Density-matrix bounds for hydrogen peroxide (HOOH) as it twists about O1–O2, (10e, 8o)

The model geometry is C2, with these bond lengths in Å: O1–O2 1.42; O1–H1, O2–H2 0.97. Angle: H1–O1–O2 101°. Dihedral: H1–O1–O2–H2 −117°. From there the two halves turn rigidly about O1–O2, until the dihedral H1–O1–O2–H2 is θ = 0°, 30°, 60°, 90°, 120°, 150° and 180°. At each point H is the Coulomb Hamiltonian of 10 electrons in the 8 natural orbitals of a ¹A CASSCF/cc-pVDZ solution, with 4 inner orbitals (2 a, 2 b) kept full. This finite model is defined by its integrals in double precision, and its lower bounds say nothing about the continuum.

Orbitals at 120° (C2 labels; main atomic weights):
1 (a): mainly s; O 2s 88%
2 (b): mainly s; O 2s 78%, O 2p 21%
3 (b): σ(O–H); O 2p 65%, H 1s 28%
4 (a): σ(O–H); O 2p 68%, H 1s 28%
5 (a): σ(O1–O2); O 2p 97%
6 (b): σ*(O1–O2); O 2p 87%, O 2s 10%
7 (a): σ*(O–H); H 1s 56%, O 2p 23%, non-valence 11%
8 (b): σ*(O–H); H 1s 63%, O 2p 21%

E(θ) is H's lowest singlet eigenvalue, in millihartree (mEh) from −150.783 hartree. The correlation energy will mean its depth below the restricted Hartree–Fock solution of H that is reached from Φ, the closed-shell determinant of these orbitals with most weight in that state. How do the lower bounds hold up along this path, and do MP2 or coupled cluster fall below them?

Energy bounds are rounded outwards (lower ones down, upper ones up), and MP2, CCSD and CCSD(T) energies towards E. The bounds' gaps, and the percentages that follow, come from the printed numbers.

⟨H⟩ is linear in the one- and two-electron density matrices (the moments), so its minimum under conditions that every state obeys is a lower bound, here certified in interval arithmetic. The minimizing moments are called the optimum. With annihilators a, occupations n = a†a and their total N, ⟨B†B⟩ ≥ 0 for any linear combination B of monomials aa (D), a†a† (Q) or a†a (G). For aaa (T1) or a†aa (T2), the three-electron terms cancel in ⟨B†B + BB†⟩ ≥ 0. The moments are spin-invariant, and obey the sum rules ⟨X(N − 10)⟩ = ⟨XS_z⟩ = 0 for X = 1 or a†a.

Full CI gives the trial state Ψ (¹A), which is numerically exact, so the gaps below are the lower bounds' own slack.
θ | natural occupations | weight of Φ | correlation energy | E ≤
0° | 2.00 2.00 1.98 1.97 1.94 0.06 0.03 0.02 | 0.95 | 108 | −93.593
30° | 2.00 2.00 1.98 1.97 1.94 0.06 0.03 0.02 | 0.95 | 108 | −96.559
60° | 2.00 2.00 1.98 1.97 1.94 0.06 0.03 0.02 | 0.95 | 108 | −102.354
90° | 2.00 2.00 1.98 1.98 1.94 0.06 0.02 0.02 | 0.95 | 107 | −106.361
120° | 2.00 2.00 1.98 1.98 1.94 0.06 0.02 0.02 | 0.95 | 107 | −107.114
150° | 2.00 2.00 1.98 1.97 1.94 0.06 0.02 0.02 | 0.95 | 106 | −106.084
180° | 2.00 2.00 1.98 1.97 1.94 0.06 0.02 0.02 | 0.95 | 106 | −105.436

Lower bounds, with each gap as a share of the correlation energy:
θ | DQ | DQG | DQG+T1 | DQG+T1+T2
0° | −413 (296%) | −100.19 (6.1%) | −97.54 (3.7%) | −93.920 (0.30%)
30° | −407 (287%) | −103.00 (6.0%) | −100.39 (3.5%) | −96.876 (0.29%)
60° | −393 (269%) | −108.57 (5.8%) | −105.96 (3.3%) | −102.653 (0.28%)
90° | −379 (255%) | −112.44 (5.7%) | −109.85 (3.3%) | −106.648 (0.27%)
120° | −369 (245%) | −113.17 (5.7%) | −110.62 (3.3%) | −107.399 (0.27%)
150° | −369 (248%) | −112.19 (5.8%) | −109.68 (3.4%) | −106.371 (0.27%)
180° | −372 (251%) | −111.58 (5.8%) | −109.08 (3.4%) | −105.726 (0.27%)
mean seconds | 0.2 | 0.3 | 0.7 | 5.2

Next is the DQG optimum, uncertified. An eigenvalue is the least value of a condition's mean square over B with coefficients of norm 1 (– if above −10⁻⁵).
θ | DQG gap | largest difference from Ψ's occupations | T1 eigenvalue | T2 eigenvalue | gap closed by T1
0° | 6.597 | 0.0050 | −0.0033 | −0.0063 | 40%
30° | 6.441 | 0.0049 | −0.0032 | −0.0061 | 41%
60° | 6.216 | 0.0047 | −0.0032 | −0.0060 | 42%
90° | 6.079 | 0.0046 | −0.0032 | −0.0059 | 43%
120° | 6.056 | 0.0046 | −0.0031 | −0.0060 | 42%
150° | 6.106 | 0.0047 | −0.0033 | −0.0060 | 41%
180° | 6.144 | 0.0048 | −0.0033 | −0.0060 | 41%

At 0°, where the DQG gap is largest in mEh, Ψ has the leading weights |22222000⟩ 0.945, |22220200⟩ 0.024, |22112011⟩ 0.0095 (digits are occupations of that point's natural orbitals, in order). The DQG optimum violates T2, for example on orbitals 4 [mixed], 5 [σ(O1–O2)], 6 [σ*(O1–O2)] and 7 [σ*(O–H)]. Take B₁ = a†₄↓a₇↑a₅↑ and B₂ = a†₅↓a₆↑a₅↑ (braces are anticommutators).
rounded mean of | Ψ | DQG
{B₁†, B₁} = (1−n₄↓)n₅↑n₇↑ + n₄↓(1−n₅↑)(1−n₇↑) = n₄↓ − n₄↓n₅↑ − n₄↓n₇↑ + n₅↑n₇↑ | 0.0314 | 0.0276
{B₂†, B₂} = n₅↑(1−n₅↓)n₆↑ + (1−n₅↑)n₅↓(1−n₆↑) | 0.0010 | 0.0006
{B₁†, B₂} = −[n₅↑ + (1−n₅↑)]a†₅↓a†₇↑a₆↑a₄↓ = −a†₅↓a†₇↑a₆↑a₄↓ | 0.0033 | 0.0064
In the last column the cross term's size exceeds the Cauchy–Schwarz limit √(0.0276×0.0006) = 0.0041. For B = B₁ − 3B₂, ⟨B†B + BB†⟩ = 0.0276 + 9×0.0006 − 6×0.0064 = −0.0054, against 0.0206 in Ψ. Alone, this 2×2 block gives E ≥ −100.15, closing 0.6% of the gap.

That optimum also violates T1, for example on orbitals 3, 4 [mixed] and 8 [σ*(O–H)]. For B = a₈↑a₄↑a₃↑, {B†, B} = n₃↑n₄↑n₈↑ + (1−n₃↑)(1−n₄↑)(1−n₈↑) = 1 − n₃↑ − n₄↑ − n₈↑ + n₃↑n₄↑ + n₃↑n₈↑ + n₄↑n₈↑ has the mean 0.0005 in Ψ, but −0.0007 in that optimum. Alone, this inequality gives E ≥ −100.16, closing 0.5% of the gap.

At 120°, Ψ has the leading weights |22222000⟩ 0.946, |22220200⟩ 0.025, |22112011⟩ 0.0094. The DQG optimum violates T1, for example on orbitals 3, 4 [σ(O–H)], 5 [σ(O1–O2)], 6 [σ*(O1–O2)] and 7, 8 [σ*(O–H)]. Take B₁ = a₈↑a₆↑a₄↓, B₂ = a₇↑a₆↑a₃↓ and B₃ = a₆↓a₆↑a₅↑.
rounded mean of | Ψ | DQG
{B₁†, B₁} = n₄↓n₆↑n₈↑ + (1−n₄↓)(1−n₆↑)(1−n₈↑) = 1 − n₄↓ − n₆↑ − n₈↑ + n₄↓n₆↑ + n₄↓n₈↑ + n₆↑n₈↑ | 0.0062 | 0.0058
{B₂†, B₂} = n₃↓n₆↑n₇↑ + (1−n₃↓)(1−n₆↑)(1−n₇↑) | 0.0057 | 0.0053
{B₃†, B₃} = n₅↑n₆↑n₆↓ + (1−n₅↑)(1−n₆↑)(1−n₆↓) | 0.0015 | 0.0015
{B₁†, B₂} = [n₆↑ + (1−n₆↑)]a†₄↓a†₈↑a₇↑a₃↓ = a†₄↓a†₈↑a₇↑a₃↓ | 0.0048 | 0.0043
{B₁†, B₃} = [n₆↑ + (1−n₆↑)]a†₄↓a†₈↑a₆↓a₅↑ = a†₄↓a†₈↑a₆↓a₅↑ | 0.0003 | 0.0020
{B₂†, B₃} = [n₆↑ + (1−n₆↑)]a†₃↓a†₇↑a₆↓a₅↑ = a†₃↓a†₇↑a₆↓a₅↑ | −0.0003 | −0.0017
For B = B₁ − B₂ − B₃, the last column gives ⟨B†B + BB†⟩ = 0.0058 + 0.0053 + 0.0015 − 2×0.0043 − 2×0.0020 − 2×0.0017 = −0.0034, against 0.0026 in Ψ. Alone, this 3×3 block gives E ≥ −113.12, closing 0.8% of the gap.

That optimum also violates T2, for example on orbitals 4 [σ(O–H)], 5 [σ(O1–O2)], 6 [σ*(O1–O2)] and 8 [σ*(O–H)]. Take B₁ = a†₅↓a₈↓a₅↑ and B₂ = a†₄↑a₆↑a₅↑.
rounded mean of | Ψ | DQG
{B₁†, B₁} = n₅↑(1−n₅↓)n₈↓ + (1−n₅↑)n₅↓(1−n₈↓) = n₅↓ − n₅↑n₅↓ + n₅↑n₈↓ − n₅↓n₈↓ | 0.0033 | 0.0022
{B₂†, B₂} = (1−n₄↑)n₅↑n₆↑ + n₄↑(1−n₅↑)(1−n₆↑) | 0.0008 | 0.0005
{B₁†, B₂} = −[n₅↑ + (1−n₅↑)]a†₄↑a†₈↓a₆↑a₅↓ = −a†₄↑a†₈↓a₆↑a₅↓ | −0.0003 | −0.0020
In the last column the cross term's size exceeds the Cauchy–Schwarz limit √(0.0022×0.0005) = 0.0010. For B = B₁ + B₂, ⟨B†B + BB†⟩ = 0.0022 + 0.0005 − 2×0.0020 = −0.0013, against 0.0035 in Ψ. Alone, this 2×2 block gains next to nothing.

At 180°, Ψ has the leading weights |22222000⟩ 0.946, |22220200⟩ 0.025, |22112011⟩ 0.0091. The DQG optimum violates T1, for example on orbitals 3, 4 [mixed], 5 [σ(O1–O2)], 6 [σ*(O1–O2)] and 7, 8 [σ*(O–H)]. Take B₁ = a₈↑a₆↑a₄↓, B₂ = a₇↑a₆↑a₃↓ and B₃ = a₆↓a₆↑a₅↑.
rounded mean of | Ψ | DQG
{B₁†, B₁} = n₄↓n₆↑n₈↑ + (1−n₄↓)(1−n₆↑)(1−n₈↑) = 1 − n₄↓ − n₆↑ − n₈↑ + n₄↓n₆↑ + n₄↓n₈↑ + n₆↑n₈↑ | 0.0064 | 0.0061
{B₂†, B₂} = n₃↓n₆↑n₇↑ + (1−n₃↓)(1−n₆↑)(1−n₇↑) | 0.0053 | 0.0046
{B₃†, B₃} = n₅↑n₆↑n₆↓ + (1−n₅↑)(1−n₆↑)(1−n₆↓) | 0.0014 | 0.0014
{B₁†, B₂} = [n₆↑ + (1−n₆↑)]a†₄↓a†₈↑a₇↑a₃↓ = a†₄↓a†₈↑a₇↑a₃↓ | −0.0048 | −0.0042
{B₁†, B₃} = [n₆↑ + (1−n₆↑)]a†₄↓a†₈↑a₆↓a₅↑ = a†₄↓a†₈↑a₆↓a₅↑ | 0.0003 | 0.0020
{B₂†, B₃} = [n₆↑ + (1−n₆↑)]a†₃↓a†₇↑a₆↓a₅↑ = a†₃↓a†₇↑a₆↓a₅↑ | 0.0003 | 0.0016
For B = B₁ + B₂ − B₃, the last column gives ⟨B†B + BB†⟩ = 0.0061 + 0.0046 + 0.0014 − 2×0.0042 − 2×0.0020 − 2×0.0016 = −0.0035, against 0.0023 in Ψ. Alone, this 3×3 block, the better of two tried, gives E ≥ −111.53, closing 0.8% of the gap.

MP2, CCSD (iterated from the CISD amplitudes) and CCSD(T) are floating-point values for the same H, on the restricted Hartree–Fock solution that Φ relaxes to.
θ | HOMO–LUMO gap (hartree) | MP2 | CCSD | CCSD(T)
0° | 0.98 | −67.3 | −92.93 | −93.32
30° | 0.99 | −70.3 | −95.91 | −96.29
60° | 1.00 | −76.2 | −101.72 | −102.08
90° | 0.99 | −80.4 | −105.74 | −106.09
120° | 0.97 | −81.4 | −106.50 | −106.84
150° | 0.96 | −80.5 | −105.47 | −105.81
180° | 0.95 | −79.9 | −104.82 | −105.16
All the values shown lie above the upper bounds, and so above E.

One point's lower bound and another's upper bound enclose E(0°) − E(120°), which the trial energies put at 13.521.
conditions | at least | at most | width over that
DQG | −100.19 − (−107.114) = 6.924 | −93.593 − (−113.17) = 19.577 | 94%
DQG+T1 | −97.54 − (−107.114) = 9.574 | −93.593 − (−110.62) = 17.027 | 55%
DQG+T1+T2 | −93.920 − (−107.114) = 13.194 | −93.593 − (−107.399) = 13.806 | 4.5%
DQG+T1+T2 proves that 120° is the lowest of these points in this orbital space, whereas DQG+T1 cannot rule out 90°, 150° or 180°.